Is there a gap in a qubit chain with the move 0001 ↔ 0010?

Each site of an infinite chain has the states |0⟩, |1⟩, and H = Σhᵢ, where hᵢ acts on 4 consecutive sites as 2P₁ + P₂, with orthogonal projectors on
P₁: 2|0001⟩ + 3|0010⟩
P₂: the span of |0011⟩, |1011⟩
Bound Δ, the infimum of the positive spectrum over all finite defects and domain walls between zero-energy states.

All bounds are rounded outwards (lower ones down, upper ones up). The percentage width comes from the printed bounds, as does the percentage after “at least”, which is rounded down.

The moves conserve the count N(1). Up to period 3, the repeating patterns on which no term acts are 0, 1 and 01.

Upper bounds. H maps a finite defect in such patterns only to other shapes and positions of it, and any positive level among these is at least Δ (z is the Bloch phase per step, tried at ±1). A search of hundreds of defects for low levels gave these examples:
- …111 000 111… and …111 0010 111… form a closed class, which stays in place. On it 13H = [[21,12], [12,31]]. Here the lowest level is 1.
- …111 0 0101… and …111 0001 1010… form a closed class, which stays in place. On it 13H = [[18,12], [12,21]]. Here the lowest level is (39 − 3√65)/26 ≤ 0.5698.
- …000 1 000… only hops, in steps of 1. On it 13H = 26 + 12z + 12z⁻¹. At z = −1 this is 2/13.

On 5 sites, h₁+h₂ splits the strings on which it acts into connected classes:
00001 00010 00100: [[8,12,0], [12,26,12], [0,12,18]]/13, eigenvalues 0, 14/13, 38/13
00011 00101: [[21,12], [12,18]]/13, characteristic polynomial 13x² − 39x + 18, eigenvalues (39 − 3√65)/26, (39 + 3√65)/26
00110 (and 6 more with this spectrum): 1
10001 10010: [[8,12], [12,18]]/13, eigenvalues 0, 2

On 7 sites, h₁+h₂+h₃+h₄ has these lowest classes:
0000001 0000010 0000100 0001000 0010000: [[8,12,0,0,0], [12,26,12,0,0], [0,12,26,12,0], [0,0,12,26,12], [0,0,0,12,18]]/13, characteristic polynomial x(169x² − 520x + 220)(169x² − 832x + 844), eigenvalues 0, (20 − 6√5)/13, (32 − 6√5)/13, (20 + 6√5)/13, (32 + 6√5)/13
0000011 0000101 0000110 0001001 0001010 0010001 0010010: [[21,12,0,0,0,0,0], [12,26,0,12,0,0,0], [0,0,21,0,12,0,0], [0,12,0,26,0,12,0], [0,0,12,0,26,0,12], [0,0,0,12,0,26,12], [0,0,0,0,12,12,36]]/13, eigenvalues 0.351, 0.652, 1.15, 2, …
0000111 0001011 0010011: [[21,12,0], [12,39,12], [0,12,31]]/13, eigenvalues 1, 27/13, 51/13
0001100 0010100 (and 4 more with this spectrum): [[21,12], [12,18]]/13, characteristic polynomial 13x² − 39x + 18, eigenvalues (39 − 3√65)/26, (39 + 3√65)/26
1000001 1000010 1000100 1001000: [[8,12,0,0], [12,26,12,0], [0,12,26,12], [0,0,12,18]]/13, characteristic polynomial x(x − 2)(169x² − 676x + 388), eigenvalues 0, (26 − 12√2)/13, 2, (26 + 12√2)/13
1000011 1000101 1001001: [[21,12,0], [12,26,12], [0,12,18]]/13, characteristic polynomial 169x³ − 845x² + 1104x − 324, eigenvalues 0.414, 1.50, 3.08

A short certificate, checked exactly, is M = 0.35{h₁,h₂} + 0.3{h₂,h₃} + 0.18{h₃,h₄} + 0.17{h₄,h₅} + 0.4{h₁,h₃} + 0.4{h₂,h₄} + 0.2{h₃,h₅} + 0.55{h₁,h₄} + 0.45{h₂,h₅} + {h₁,h₅} + ΣᵢΣ_P aᵢ(P) g(P) Pᵢ ≥ 0, where h = Σg(P) P:
projector | g | a₁, a₂, a₃, a₄, a₅ | g − Σa
P₁ | 2 | 0.33, 0.6, 0.45, 0.3, 0.17 | 0.15
P₂ | 1 | 0.05, 0.25, 0.2, 0.2, 0.15 | 0.15
The anticommutators have total weight 1 at each distance up to 4, as in H², and farther terms commute and have products ≥ 0. So the translates of M add up to at most H² − 0.15H, and Δ ≥ 0.15.

Lower bounds. Let εₘ be the least nonzero level of m consecutive terms with open ends. Terms more than 3 apart commute, so their products are ≥ 0, and ‖h‖ ≤ 2. Squaring the block and adding its translates, as Knabe did, then gives Δ ≥ (mεₘ − 3² × 2)/(m − 3), which no length below makes positive. More flexibly, a semidefinite program makes Σᵢⱼhᵢhⱼ/(m − |i − j|) − γΣhᵢ/m + Y⊗1 − 1⊗Y ≥ 0 on the block, where Y acts on the excited states of m − 1 terms, within each class of strings that they connect. Over all translates Y cancels and only distant products are missing, so H² ≥ γH and Δ ≥ γ.
m | largest matrix | εₘ ≥ | in the class of | unknowns in Y | γ | seconds
4 | 7 | 0.3506 | 0000011 | 45 | 0.153846 | 0.2
5 | 12 | 0.3056 | 00000011 | – | not run | 0.02
6 | 18 | 0.2737 | 000000011 | – | not run | 0.04
7 | 30 | 0.2507 | 0000000011 | – | not run | 0.07
8 | 55 | 0.2336 | 00000000011 | – | not run | 0.1
9 | 88 | 0.2206 | 000000000011 | – | not run | 0.2

What mattered at m = 4. Each version of that inequality is limited by a worst block state (uncertified), whose products at distance 0, 1, … add up to about the best γ, in units of its energy. With Y = 0 it has 11, 18, 41, 30% of its energy on successive terms, whereas Y forces equal shares.
version | % of its energy in the leading parts of h | products by distance | γ
Y = 0 | P₁: 60, P₂: 40 | 1.596, −0.548, ≈0, −1.799 | none
full | P₁: 100 | 2.000, −1.846, ≈0, ≈0 | 0.153846

So 0.153846 ≤ Δ ≤ 2/13, a width of under 0.001% of the upper bound. The level ε₉ exceeds Δ by at least 43%.